Using the spin of an open shell in a 2-RDM bound: 5 electrons in 6 orbitals of the radical cation of allyl alcohol with its H5–C1–C2–C3 dihedral at 100°

C₃H₆O⁺, the radical cation of allyl alcohol (SMILES C=CCO, with its heavy atoms numbered from the left), turned about its C1–C2 bond so that the dihedral H5–C1–C2–C3 is 100° (from 180°). Bond lengths in Å: C1–C2 1.35; C1–H6 1.08. We keep 5 electrons in 6 localized ROHF/6-31G orbitals of the doublet, and freeze the other 26. Filled in the mean field: 1 = σ(C1–C2), 2 = σ(C1–H6). Half filled: 3 = p(C1). Empty: 4 = p(C2), 5 = σ*(C1–H6), 6 = σ*(C1–C2).

H = Σ h_pq E_pq + ½ Σ (pq|rs)(E_pq E_rs − δ_qr E_ps), where E_pq = a_p†a_q + b_p†b_q, and a and b annihilate up and down electrons. Our bounds are for this finite model, defined by these rounded integrals, with h_pq = h_qp, (pq|rs) = (qp|rs) = (rs|pq) and all others zero. Repulsion integrals under 12 were replaced by their mean field. All energies are in millihartree.
h11 = −3236, h22 = −2883, h33 = −2450, h44 = −2017, h55 = −1938, h66 = −2006, h12 = −139, h15 = −42, h16 = −219, h23 = 14, h24 = 74, h25 = −272, h26 = −50, h34 = 73, h35 = −4, h36 = 1, h45 = −31, h46 = 4, h56 = −53
(11|11) = 761, (11|22) = 420, (11|33) = 483, (11|44) = 511, (11|55) = 403, (11|66) = 678, (22|22) = 673, (22|33) = 469, (22|44) = 306, (22|55) = 634, (22|66) = 442, (33|33) = 526, (33|44) = 339, (33|55) = 448, (33|66) = 487, (44|44) = 559, (44|55) = 287, (44|66) = 498, (55|55) = 654, (55|66) = 426, (66|66) = 659
(12|12) = 19, (13|13) = 38, (14|14) = 35, (15|15) = 17, (16|16) = 148, (23|23) = 42, (24|24) = 24, (25|25) = 152, (26|26) = 24, (34|34) = 17, (35|35) = 24, (36|36) = 30, (46|46) = 34, (56|56) = 21
(11|16) = −12, (11|24) = 13, (11|25) = 101, (11|26) = 36, (11|45) = −19, (22|12) = 25, (22|15) = 25, (22|16) = 85, (22|23) = −13, (22|24) = −72, (22|34) = −36, (22|45) = −15, (33|12) = 12, (33|16) = 88, (33|24) = −29, (33|25) = 100, (33|34) = −41, (33|45) = −22, (44|16) = −94, (44|24) = 40, (44|25) = 48, (44|26) = 26, (44|34) = 34, (55|12) = 16, (55|15) = 19, (55|16) = 89, (55|23) = −16, (55|24) = −66, (55|25) = −30, (55|34) = −35, (66|25) = 108, (66|26) = 24, (66|45) = −24
(12|15) = 16, (12|16) = 14, (12|26) = 12, (12|46) = −15, (12|56) = 14, (13|23) = 20, (13|35) = 14, (13|36) = 29, (13|46) = −13, (14|46) = −29, (15|26) = 12, (15|56) = 16, (16|24) = −36, (16|25) = 37, (16|34) = −35, (23|35) = 26, (23|36) = 16, (24|34) = 14, (25|34) = −13, (25|45) = −26, (26|56) = 18

How cheaply can we narrow the window on the energy E of the lowest doublet, and how much comes from its spin alone? The variational 2-RDM (two-electron reduced density matrix) lower bound, or bootstrap, is a semidefinite program. Its unknowns are the one- and two-body moments (expectation values), and it minimizes ⟨H⟩ under conditions that the true state meets. The moments that it finds, the minimizer, need not be those of any state. They can be taken real, and averaged over spin rotations. For an open shell, averaging over rotations makes the program smaller but the bound weaker. We start with the sum rules ⟨N⟩ = 5, ⟨E_pq N⟩ = 5⟨E_pq⟩ and ⟨S²⟩ = ¾, and with ⟨O†O⟩ ≥ 0 for every O that removes two electrons (the P condition), adds two (Q) or moves one (G). Our plan from the start is to take the state with Sz = S in place of the average over rotations. In the first step we compare that with some cheap conditions, and then we set a target for the gap. At each later step we try further conditions, going on to larger ones, up to a limit, if none gains much. We shortlist them by their results, and from that list keep the cheapest that meets the target, or else the cheapest that gains at least three quarters as much as the best.

For orbital 1, say, α1 = a1†a1, β1 = b1†b1, α1′ = 1 − α1, n1 = E11, m1 = 2 − n1, q1 = n1 − 1, S1 is its spin, and z1, s1 and d1 project on zero, single and double occupation. A configuration lists the number of electrons in each orbital. The upper bound comes from a trial state, here the lowest doublet eigenvector, at −9820.693. Its main configurations, with their weights rounded down, are 221000 97.8%, 201020 0.71%, 021002 0.33%, 220100 0.21%, 211010 0.19%, 120101 0.13%. Numbers are computed in floating point unless they are called proved. Proved bounds are rounded outwards. Unproved energies and gains can be off by 1 in their last digit, as we round them so that they add up. Working uses the printed numbers, an expectation value given without working uses the unrounded moments, and a 0 may be a small number rounded.

Step 1. P, Q and G give −9828.335, which leaves a gap of 7.642. We show a few of the moments, rounded, in units of 10⁻⁴. We mostly pick ones that differ a lot from the trial state's, or that a test below depends on.
moment | meaning | trial state | minimizer
q3 | excess electrons in p(C1) | −41 | −114
s3 | p(C1) singly occupied | 9959 | 9885
m1n6 | holes in σ(C1–C2) times electrons in σ*(C1–C2) | 179 | 257
S1·S3 | spin correlation of σ(C1–C2) and p(C1) | −7 | −17
S2·S3 | spin correlation of σ(C1–H6) and p(C1) | −10 | 15
S3·S5 | spin correlation of p(C1) and σ*(C1–H6) | −12 | 7
E52² | a pair from σ(C1–H6) to σ*(C1–H6) | −1689 | −1887
Against the trial state, the minimizer changes the terms of H that move no electrons by +8.44. Among the others, it saves most on moving a pair from σ(C1–H6) to σ*(C1–H6) (−3.00), then an electron from σ(C1–C2) to σ*(C1–C2) (−2.66), then a pair from σ(C1–C2) to σ*(C1–C2) (−2.28).

In this step we search separately for inequalities that involve the total spin, and reserve up to two numbered tests for them, even if other kinds of test promise more. To find the other numbered tests, we scan thousands of simple inequalities and equations at the minimizer, and pick a few that it breaks, favouring short ones with a large estimated gain.

(1) Let T = S1 + S3 + S6, the spin of σ(C1–C2), p(C1) and σ*(C1–C2), and R = S − T. They must couple to spin ½, so T·S = ½(S² + T² − R²) is 0 if T² = 0, and otherwise has these ranges: T² = ¾, −¼ to ¾; T² = 2, −½ to 1; T² = 15/4, −¾ to 5/4. So T² − T·S ≥ 0.
⟨T·R⟩ = ⟨S1·S2 + S1·S4 + S1·S5 + S2·S3 + S3·S4 + S3·S5 + S2·S6 + S4·S6 + S5·S6⟩ = −7 + 4 + 10 + 15 + 1 + 7 + 11 + (−1) + (−7) = 33
With T·S = T² + T·R, ⟨T² − T·S⟩ = ⟨−T·R⟩ = −33, which is impossible. The trial state gives 24.8. Mixing in 33/57.8 ≈ 57% of the trial state would repair it, so alone it can close at most that much of the gap.

(2) An odd number of electrons in σ(C1–C2), p(C1) and σ*(C1–C2) leaves a net spin. With Y = m1 + q3 − n6 and T = S1 + S3 + S6, Y + 2Tz is odd, so its square is at least 1, and averaging over rotations gives 3Y² + 4T² ≥ 3.
⟨Y²⟩ = ⟨1 + m1 + n6 + 2 z1 − s3 + 2 d6 + 2 m1q3 − 2 m1n6 − 2 q3n6⟩ = 10000 + 161 + 147 + 2(63) − 9885 + 2(52) + 2(−19) − 2(257) − 2(0) = 101
⟨T²⟩ = ⟨¾ s1 + ¾ s3 + ¾ s6 + 2 S1·S3 + 2 S1·S6 + 2 S3·S6⟩ = ¾(34) + ¾(9885) + ¾(43) + 2(−17) + 2(−26) + 2(−10) = 7365.5
⟨3Y² + 4T² − 3⟩ = 3(101) + 4(7365.5) − 30000 = −235, which is impossible. The trial state gives 105.

(3) The spin of p(C1) can couple to σ(C1–H6) only while that holds one electron, and S2·S3 is −¾ in a singlet and ¼ in a triplet. So S2·S3 ≤ ¼ s2.
⟨¼ s2 − S2·S3⟩ = ¼(23) − 15 = −9.25, which is impossible. The trial state gives 22.3. So alone it can close at most 9.25/31.55 ≈ 29% of the gap.

Erdahl's T1 condition is ⟨O†O + OO†⟩ ≥ 0 for any sum O of products of three annihilators. The three-body terms cancel. T2 is like T1, but for products of a creator followed by two annihilators. T2′ extends T2 by letting each of its two squares add its own single annihilators, on any of the same orbitals, to O. Braces limit O to some orbitals. Three sets in braces give the orbitals for each of O's three factors. Doublet or quartet limits O to that spin. We can ask that a few orbitals have a positive reduced density matrix, with only the electron numbers and spins that the other orbitals can complete. Its higher moments are new unknowns, shared with any other condition on those orbitals.
A condition's cost is its number of Lagrange multipliers: one for an equation or inequality, and r(r + 1)/2 for each spin block with r rows, which makes 2034 for P, Q and G. Its least eigenvalue is that of its matrix at the current minimizer, in the moments' units, with a row for each distinct product of operators. Its gain is the rise in the bound when we add it and solve again. A density matrix has a row for each allowed state. Higher moments are chosen to make the least eigenvalue as large as possible, even where kept conditions share them.
Instead of averaging over rotations, we can take the member |ψ⟩ of the multiplet with Sz = S. Its up and down moments are then separate unknowns, the sum rules say that N↑ − 3, N↓ − 2 and S₊ = Σ a_p†b_p annihilate it, and each block has one change in Sz instead of one spin.
To search for good orbitals for a type of condition, we estimate the gains of many choices, solve with up to three of the most promising, and list the best. Other candidates may just take the orbitals of a numbered test. In all we solve with 15 conditions, and list 9.
condition | cost | least eigenvalue | gain
(3) alone | 1 | – | 0.030
(1) alone | 1 | – | 0.151
(1) for every choice of orbitals | 10 | – | 0.151
density matrix of {2,3} | 15 | −5.2 | 0.039
density matrix of {1,3,6} | 104 | −1.6 | 1.082
T1 on {2,3,5,6} | 220 | −51 | 1.029
T2′ on {3}†{1,2,5,6}{1,2,5,6} | 372 | −58 | 2.139
quartet T2 on {1,2,3,4,5,6}†{1,5,6}{2,5,6} | 666 | −22 | 1.809
P, Q and G for Sz = S | 5772 | – | 5.066
Taking Sz = S gains most in this table, but we put a low cap on the others' cost. Adding all of T1 instead would gain 5.211 at a cost of 2695. As planned, we take Sz = S from now on, and the gap falls to 2.576. We set a target of 0.2.

Step 2. The unit is now 10⁻⁵.
moment | meaning | trial state | minimizer
m1m2 | holes in σ(C1–C2) times holes in σ(C1–H6) | 227 | 854
m1n4 | holes in σ(C1–C2) times electrons in p(C2) | 490 | 920
α3 − β3 | spin density of p(C1) | 99143 | 98798
α4 − β4 | spin density of p(C2) | 381 | 599
E61² | a pair from σ(C1–C2) to σ*(C1–C2) | −11580 | −12182

(4) X = α4 + β6 − β1′ takes integer values, so X(X − 1) ≥ 0.
⟨½X(X − 1)⟩ = ⟨β1′ − β1′α4 − β1′β6 + α4β6⟩ = 744 − 367 − 602 + 155 = −70, which is impossible. The trial state gives 90.

(5) In a doublet, the spins of σ(C1–C2) and σ*(C1–C2) are correlated equally along every axis, since 3 S1z S6z − S1·S6 has spin 2, which can't couple ½ to ½.
⟨3 S1z S6z − S1·S6⟩ = ⟨−½ α1′α6 + ½ β1′α6 + ½ α1′β6 + a1†b6†b1a6 − ½ β1′β6⟩ = −½(624) + ½(482) + ½(390) + 136 − ½(602) = −41, which is impossible.

Spin-resolved P, Q and G count only the part of O|ψ⟩ whose spin equals its Sz = M ≥ 0. With O′ = [S₊, O] and O″ = [S₊, O′], its squared norm is ⟨O†O⟩ − ⟨O′†O′⟩/(2M + 2) + ⟨O″†O″⟩/(2(2M + 2)(2M + 3)). The quadrupole sum rules say that all two-body operators of spin 2 have zero expectation in a doublet.
We solve with 15 conditions, and list 10.
condition | cost | least eigenvalue | gain
(4) for every choice of orbitals | 60 | – | 0.024
T1 on {1,4,6} | 92 | −77 | 0.206
T2 on {3,5} | 116 | −28 | 0.001
quadrupole sum rules | 120 | – | 0.542
T2′ on {3,5} | 216 | −28 | 0.001
density matrix of {1,3,6} | 218 | – | 0.255
T2 on {1,6}†{3}{1,2,3,6} | 462 | −73 | 0.209
spin-resolved Q | 786 | −78 | 0.030
spin-resolved P | 786 | −143 | 0.186
spin-resolved G | 3294 | −316 | 0.689
We keep the quadrupole sum rules, and the gap falls to 2.034.

Step 3. The unit is now 10⁻⁴.
moment | meaning | trial state | minimizer
m1m2 | holes in σ(C1–C2) times holes in σ(C1–H6) | 23 | 80
n4n5 | electrons in p(C2) times electrons in σ*(C1–H6) | 4 | 51
α3 − β3 | spin density of p(C1) | 9914 | 9885
α4 − β4 | spin density of p(C2) | 38 | 57
E61² | a pair from σ(C1–C2) to σ*(C1–C2) | −1158 | −1218

(6) This tests the amplitude for moving two electrons from σ(C1–C2) and p(C2) to σ(C1–H6) and σ*(C1–C2) with the T2′ operators u = b1†a2b5, v = b6†a4b5, w = α2′a6 and x = β5a6, writing (u,v) for ⟨u†v + vu†⟩.
(u,u) = ⟨β1′α2β5 + β1α2′β5′⟩ = ⟨α2′ − β1′α2′ + β1′β5 − α2′β5⟩ = 94 − 20 + 8 − 80 = 2
(v,v) = ⟨α4β5β6′ + α4′β5′β6⟩ = ⟨β6 + α4β5 − α4β6 − β5β6⟩ = 61 + 20 − 16 − 2 = 63
(w,w) = ⟨α2′α6 + α2′α6′⟩ = ⟨α2′⟩ = 94
(x,x) = ⟨β5α6 + β5α6′⟩ = ⟨β5⟩ = 87
(u,v) = ⟨−a2†b6†b1a4⟩ = 19
(u,w) = ⟨−a6†b1†b5a2⟩ = 6
(u,x) = ⟨a6†b1†b5a2⟩ = −6
(v,w) = 0
(v,x) = ⟨a6†b6†b5a4⟩ = 2
(w,x) = ⟨α2′β5⟩ = 80
For O = 3u − v − w + x, (O,O) = 9(2) + 63 + 94 + 87 − 6(19) − 6(6) + 6(−6) + 2(0) − 2(2) − 2(80) = −88, which is impossible. The trial state gives 97. So alone it can close at most 88/185 ≈ 48% of the gap.

We solve with 21 conditions, and list 12. From a long list like this one we also drop some at random, but never the best of all.
condition | cost | least eigenvalue | gain
(6) alone | 1 | – | 0.027
(6) with any coefficients | 10 | −7.4 | 0.028
T2 on {1,2} | 116 | 13 | 0.000
T2′ on {1,6} | 216 | 0 | 0.000
density matrix of {1,2,6} | 218 | – | 0.180
T1 on {1,2}{4,6}{4,5,6} | 548 | −12 | 0.271
T1 on {1,2,4,6} | 620 | −5.8 | 0.225
spin-resolved Q | 786 | −1.3 | 0.019
spin-resolved P | 786 | −5.7 | 0.181
T2′ on {1,2}†{1,2}{5,6} | 1128 | −8.4 | 0.109
T1 on {4,5,6}{4,5,6}{1,2,4,6} | 1178 | −14 | 0.485
spin-resolved G | 3294 | −13 | 0.335
We keep T1 on {4,5,6}{4,5,6}{1,2,4,6}, and the gap falls to 1.549.

Step 4.
moment | meaning | trial state | minimizer
d6 | σ*(C1–C2) doubly occupied | 35 | 40
n4 | electrons in p(C2) | 75 | 107
α3 − β3 | spin density of p(C1) | 9914 | 9890
α4 − β4 | spin density of p(C2) | 38 | 57
E61² | a pair from σ(C1–C2) to σ*(C1–C2) | −1158 | −1200
Against the trial state, the minimizer changes the terms of H that move no electrons by +2.93. Among the others, it saves most on moving a pair from σ(C1–C2) to σ*(C1–C2) (−0.62), then a pair from σ(C1–H6) to σ*(C1–H6) (−0.60), then an electron from σ(C1–C2) to σ*(C1–C2) (−0.46).

(7) This tests the amplitude for moving an electron from σ(C1–C2) to σ*(C1–C2) with the T2 operators u = b6†a1a6, v = b1†a1a6, w = b3†a3a6 and x = b5†a1a5.
(u,u) = ⟨α1α6β6′ + α1′α6′β6⟩ = ⟨α6 − α1′α6 + α1′β6 − α6β6⟩ = 64 − 56 + 38 − 40 = 6
(v,v) = ⟨α1β1′α6 + α1′β1α6′⟩ = ⟨α1′ − α1′β1′ − α1′α6 + β1′α6⟩ = 65 − 46 − 56 + 46 = 9
(w,w) = ⟨α3β3′α6 + α3′β3α6′⟩ = ⟨β3 − α3β3 + α3α6 − β3α6⟩ = 27 − 1 + 42 − 12 = 56
(x,x) = ⟨α1α5β5′ + α1′α5′β5⟩ = ⟨α5 − α1′α5 + α1′β5 − α5β5⟩ = 99 − 11 + 7 − 77 = 18
(u,v) = ⟨b6†b1α1′ − b6†b1α6⟩ = −10 − (−10) = 0
(u,w) = ⟨−a3†b6†b3a1⟩ = 20
(u,x) = ⟨−a5†b6†b5a6⟩ = −3
(v,w) = ⟨−a1†b3†b1a3⟩ = −7
(v,x) = ⟨−a6†b5†b1a5⟩ = 2
(w,x) = 0
For O = 6u − 2v − 2w + x, (O,O) = 36(6) + 4(9) + 4(56) + 18 − 24(0) − 24(20) + 12(−3) + 8(−7) − 4(2) − 4(0) = −86, which is impossible. The trial state gives 191.

We solve with 22 conditions, and list 12.
condition | cost | least eigenvalue | gain
(7) with any coefficients | 10 | −1.9 | 0.015
T2′ on {1,2} | 216 | 11 | 0.000
density matrix of {1,2,6} | 218 | – | 0.148
spin-resolved P | 786 | −5.5 | 0.180
spin-resolved Q | 786 | −2.1 | 0.009
T2 on {5,6}†{1,2}{1,2,5,6} | 1300 | −6.3 | 0.093
T1 on {2,6}{1,2,5}{1,2,4,5} | 1350 | −13 | 0.282
T1 on {1,2,6}{1,2,4,5}{1,4,5,6} | 2462 | −14 | 0.584
T1 on {1,2,4,5,6} | 2660 | −14 | 0.626
T2 on {1,5,6}†{1,2}{1,2,5,6} | 2892 | −10 | 0.259
spin-resolved G | 3294 | −9.8 | 0.250
T2′ on {1,5,6}†{1,2}{1,5,6} | 3432 | −10 | 0.296
We keep T1 on {1,2,6}{1,2,4,5}{1,4,5,6}, and the gap falls to 0.965.

Step 5.
moment | meaning | trial state | minimizer
q3 | excess electrons in p(C1) | −41 | −52
m1m2 | holes in σ(C1–C2) times holes in σ(C1–H6) | 23 | 65
α3 − β3 | spin density of p(C1) | 9914 | 9892
α4 − β4 | spin density of p(C2) | 38 | 54
E61² | a pair from σ(C1–C2) to σ*(C1–C2) | −1158 | −1185

(8) X = α3 + β3 + β6 − β1′ takes integer values, so X(X − 1) ≥ 0.
⟨½X(X − 1)⟩ = ⟨β1′ − β1′α3 − β1′β3 − β1′β6 + α3β3 + α3β6 + β3β6⟩ = 72 − 52 − 18 − 55 + 2 + 43 + 4 = −4, which is impossible. The trial state gives 2.1.

We solve with 15 conditions, and list 12.
condition | cost | least eigenvalue | gain
(8) for every choice of orbitals | 60 | – | 0.012
density matrix of {1,2,6} | 218 | – | 0.055
density matrix of {1,3,6} | 218 | – | 0.028
spin-resolved P | 786 | −3.3 | 0.070
spin-resolved Q | 786 | −1.4 | 0.006
density matrices of {1,2,6}, {2,3,4}, {3,4,5} and {3,4,6} | 872 | – | 0.077
T2 on {2,3,4} | 1422 | −4.4 | 0.020
T1 on {1,2,4,5,6} | 2660 | −1.9 | 0.042
spin-resolved G | 3294 | −9.0 | 0.143
T1 on {2,3}{1,2,3,5}{1,3,4,5,6} | 3402 | −7.1 | 0.199
T2′ on {1,2,3,4,5,6}†{1,3,6}{1,3,6} | 7482 | −6.3 | 0.095
all of T1 | 8610 | −12 | 0.492
The last addition has cut the gain of T1 on {1,2,4,5,6} from 0.626 to 0.042. We keep all of T1, and the gap falls to 0.473.

Step 6.
moment | meaning | trial state | minimizer
n4 | electrons in p(C2) | 75 | 91
m2n4 | holes in σ(C1–H6) times electrons in p(C2) | 37 | 59
α3 − β3 | spin density of p(C1) | 9914 | 9902
α4 − β4 | spin density of p(C2) | 38 | 48
E61² | a pair from σ(C1–C2) to σ*(C1–C2) | −1158 | −1175

We solve with 13 conditions, and list 11.
condition | cost | least eigenvalue | gain
spin-resolved P | 786 | −0.98 | 0.024
spin-resolved Q | 786 | −0.37 | 0.003
T2 on {2,3,4} | 1422 | −0.07 | 0.000
T2′ on {2,3,4} | 1896 | −0.10 | 0.000
spin-resolved G | 3294 | −2.0 | 0.064
T1 on {2,3}{1,2,3,5}{1,3,4,5,6} | 3402 | 0.11 | 0.000
T2 on {1,2,5,6} | 8432 | −2.4 | 0.042
T2′ on {1,2,5,6}†{2,5,6}{1,2,4,5,6} | 18362 | −2.8 | 0.099
T2 on {1,2,5,6}†{1,2,4,5,6}{1,2,4,5,6} | 21380 | −2.8 | 0.112
T2 on {1,2,4,5,6} | 33350 | −3.4 | 0.199
T2 on {1,2,5,6}†{1,2,3,4,5,6}{1,2,3,4,5,6} | 45480 | −3.0 | 0.198
We keep T2 on {1,2,4,5,6}, and the gap falls to 0.274.

We stop here, at our limit of six steps.

The bound falls short of the target. All three spin-resolved conditions and the quadrupole sum rules, in place of our additions, would leave 1.623. Leaving out each addition in turn would lose 0.074, 0.000, 0.000, 0.147 and 0.199. For comparison, P, Q and G for Sz = S would leave 0.589 with all of T1 at a cost of 8610, or 0.021 with all of T2′ at a cost of 109632.

For the conditions that we kept, the Lagrange multipliers write H as a constant plus terms with nonnegative expectation values (a sum-of-squares certificate, too long to print). Rounding them and the trial state, checking in exact arithmetic and rounding the result outwards proves −9820.968 ≤ E ≤ −9820.692.
Evaluating the certificate in the trial state shows where the remaining gap is, rounded so as to add up: 0.022 in P, 0.007 in Q, 0.109 in G, 0.054 in all of T1 and 0.082 in T2 on {1,2,4,5,6}. The other conditions have under 0.001 each.